A sum of squares for free fermions on two squares that share a corner

The c are fermion operators, and n = c†c. There are N particles. Enclose the lowest eigenvalue E₀ of
  (a) H = −n₁ − n₇ − (c†₁c₂ + c†₁c₃ + c†₂c₄ + c†₃c₄ + c†₄c₅ + c†₄c₆ + c†₅c₇ + c†₆c₇ + h.c.); N = 2
  (b) H = −n₄ − (3c†₁c₂ + 3c†₁c₃ + 3c†₂c₄ + 3c†₃c₄ + 3c†₄c₅ + 3c†₄c₆ + 3c†₅c₇ + 3c†₆c₇ + h.c.); N = 4

Bounds are rounded outwards (lower ones down, upper ones up). Unless stated otherwise, percentages come from the rounded numbers as printed.

(a) The aim is to write the energy as a constant plus squares A†A, whose means cannot be negative. H is unchanged by complex conjugation and the site permutations (1 7)(2 5 3 6) and (2 3). Average the ground state over the group that these generate, and write ≃ between operators that then have equal means. Then H ≃ −2n₁ − 8c†₁c₂ − 8c†₂c₄. Take
  A₁ = 3c₄ − 9c₅ − c₆ + 5c₇
    A₁†A₁ = 9n₄ + 81n₅ + n₆ + 25n₇ − (27c†₄c₅ + 3c†₄c₆ − 15c†₄c₇ − 9c†₅c₆ + 45c†₅c₇ + 5c†₆c₇ + h.c.) ≃ 25n₁ + 82n₂ + 9n₄ − 100c†₁c₂ + 30c†₁c₄ + 18c†₂c₃ − 60c†₂c₄
  A₂ = 2c₁ + 3c₃ − 6c₄ + 6c₆
    A₂†A₂ = 4n₁ + 9n₃ + 36n₄ + 36n₆ + (6c†₁c₃ − 12c†₁c₄ + 12c†₁c₆ − 18c†₃c₄ + 18c†₃c₆ − 36c†₄c₆ + h.c.) ≃ 4n₁ + 45n₂ + 36n₄ + 12c†₁c₂ − 24c†₁c₄ + 24c†₁c₅ − 108c†₂c₄ + 36c†₂c₅
  A₃ = 6c†₁ + 4c†₂ + 4c†₃ + 3c†₄ + c†₅ + c†₆
    A₃†A₃ = 79 − 36n₁ − 16n₂ − 16n₃ − 9n₄ − n₅ − n₆ − (24c†₁c₂ + 24c†₁c₃ + 18c†₁c₄ + 6c†₁c₅ + 6c†₁c₆ + 16c†₂c₃ + 12c†₂c₄ + 4c†₂c₅ + 4c†₂c₆ + 12c†₃c₄ + 4c†₃c₅ + 4c†₃c₆ + 3c†₄c₅ + 3c†₄c₆ + c†₅c₆ + h.c.) ≃ 79 − 36n₁ − 34n₂ − 9n₄ − 96c†₁c₂ − 36c†₁c₄ − 24c†₁c₅ − 34c†₂c₃ − 60c†₂c₄ − 32c†₂c₅
  (Σn − 2) ≃ −2 + 2n₁ + 4n₂ + n₄, whose mean is 0
Let W = 2A₁†A₁ + A₂†A₂ + A₃†A₃ − 45(Σn − 2), and compare it with the energy term by term:
operator | coefficient in W | in 36H
c†₁c₂ | 2·(−100) + 12 − 96 = −284 | −288
c†₂c₄ | 2·(−60) − 108 − 60 = −288 | −288
n₁ | 2·25 + 4 − 36 − 45·2 = −72 | −72
n₄ | 2·9 + 36 − 9 − 45 = 0 | 0
c†₁c₄ | 2·30 − 24 − 36 = 0 | 0
n₂ | 2·82 + 45 − 34 − 45·4 = −5 | 0
c†₂c₃ | 2·18 − 34 = 2 | 0
c†₁c₅ | 24 − 24 = 0 | 0
c†₂c₅ | 36 − 32 = 4 | 0
1 | 79 − 45·(−2) = 169 | 0
So 36H ≃ W − 169 + 5n₂ − 4c†₁c₂ − 2c†₂c₃ − 4c†₂c₅. As ⟨W⟩ ≥ 0 and products of n's have means in [0, 1] and the other terms in [−½, ½], E₀ ≥ (−169 − 2 − 1 − 2)/36 = −29/6 ≥ −4.8334.

For an upper bound, fill the orthogonal orbitals (1, 1, 1, 1, 1, 1, 1) and (−2, −1, −1, 0, 1, 1, 2). Then γᵢⱼ = ⟨c†ᵢcⱼ⟩ is the sum of vᵢvⱼ/|v|² over the orbitals v, so γ₁₁ = γ₇₇ = 10/21, γ₂₂ = γ₃₃ = γ₅₅ = γ₆₆ = 19/84, γ₄₄ = γ₂₄ = γ₃₄ = γ₄₅ = γ₄₆ = 1/7, γ₁₂ = γ₁₃ = γ₅₇ = γ₆₇ = 13/42. This gives −8·(13/42) − 8·(1/7) = −76/21 from the hopping and −2·(10/21) = −20/21 from the site terms. So ⟨H⟩ = −32/7 ≤ −4.5714.

Hence −4.8334 ≤ E₀ ≤ −4.5714, a gap of 7.2% of the energy that the trial state gains by hopping (3.619). Numerically (uncertified) E₀ ≈ −4.6813, so the lower bound has 58% of the slack. Of the unrounded lower bound's slack in the ground state, in shares rounded to add up, the squares in turn hold 1%, 13%, 8%, and the leftover terms 78%.

(b) Average as before. Then H ≃ −n₄ − 24c†₁c₂ − 24c†₂c₄. Take
  A₁ = c₁ + 2c₂ − 6c₄ + 7c₅ + 7c₆ − 7c₇
    A₁†A₁ = n₁ + 4n₂ + 36n₄ + 49n₅ + 49n₆ + 49n₇ + (2c†₁c₂ − 6c†₁c₄ + 7c†₁c₅ + 7c†₁c₆ − 7c†₁c₇ − 12c†₂c₄ + 14c†₂c₅ + 14c†₂c₆ − 14c†₂c₇ − 42c†₄c₅ − 42c†₄c₆ + 42c†₄c₇ + 49c†₅c₆ − 49c†₅c₇ − 49c†₆c₇ + h.c.) ≃ 50n₁ + 102n₂ + 36n₄ − 192c†₁c₂ + 72c†₁c₄ − 14c†₁c₇ + 98c†₂c₃ − 192c†₂c₄ + 56c†₂c₅
  A₂ = 7c†₁ + 8c†₂ + 6c†₃ + 6c†₄ + c†₅ + c†₆ − c†₇
    A₂†A₂ = 188 − 49n₁ − 64n₂ − 36n₃ − 36n₄ − n₅ − n₆ − n₇ − (56c†₁c₂ + 42c†₁c₃ + 42c†₁c₄ + 7c†₁c₅ + 7c†₁c₆ − 7c†₁c₇ + 48c†₂c₃ + 48c†₂c₄ + 8c†₂c₅ + 8c†₂c₆ − 8c†₂c₇ + 36c†₃c₄ + 6c†₃c₅ + 6c†₃c₆ − 6c†₃c₇ + 6c†₄c₅ + 6c†₄c₆ − 6c†₄c₇ + c†₅c₆ − c†₅c₇ − c†₆c₇ + h.c.) ≃ 188 − 50n₁ − 102n₂ − 36n₄ − 192c†₁c₂ − 72c†₁c₄ + 14c†₁c₇ − 98c†₂c₃ − 192c†₂c₄ − 56c†₂c₅
Let W = A₁†A₁ + A₂†A₂:
operator | in W | in 16H
c†₁c₂ | −192 − 192 = −384 | −384
c†₂c₄ | −192 − 192 = −384 | −384
n₄ | 36 − 36 = 0 | −16
n₁ | 50 − 50 = 0 | 0
c†₁c₄ | 72 − 72 = 0 | 0
c†₁c₇ | −14 + 14 = 0 | 0
n₂ | 102 − 102 = 0 | 0
c†₂c₅ | 56 − 56 = 0 | 0
c†₂c₃ | 98 − 98 = 0 | 0
1 | 188 | 0
So 16H ≃ W − 188 − 16n₄. Thus E₀ ≥ (−188 − 16)/16 = −51/4 = −12.75.

For an upper bound, take the product (unnormalized; a ket lists its sites' occupations, and its own creation operators stand in the order of those sites):
  3|11100⟩ + 4|11010⟩ + 3|11001⟩ − 4|10110⟩ − 3|10101⟩ − 5|01110⟩ − 5|01101⟩ − 2|01011⟩ + 2|00111⟩ on sites 1, 2, 3, 4 and 6, with ⟨c†₁c₂⟩ = ⟨c†₁c₃⟩ = 35/117, ⟨c†₂c₄⟩ = ⟨c†₃c₄⟩ = 22/117, ⟨c†₄c₆⟩ = 49/117, ⟨n₄⟩ = 5/9
  |10⟩ + |01⟩ on sites 5 and 7, with ⟨c†₅c₇⟩ = 1/2
The blocks are created one after another. Between two of them, hopping has mean 0, and densities are independent. This gives −12·(35/117) − 12·(22/117) − 6·(49/117) − 6·(1/2) = −443/39 from the hopping and −5/9 from the site terms. So ⟨H⟩ = −1394/117 ≤ −11.9145.

Hence −12.75 ≤ E₀ ≤ −11.9145, a gap of 7.4% of the energy that the trial state gains by hopping (11.359). Numerically E₀ ≈ −12.2797, so the lower bound has 56% of the slack. The squares hold 18%, 20%, and the leftover terms 62%.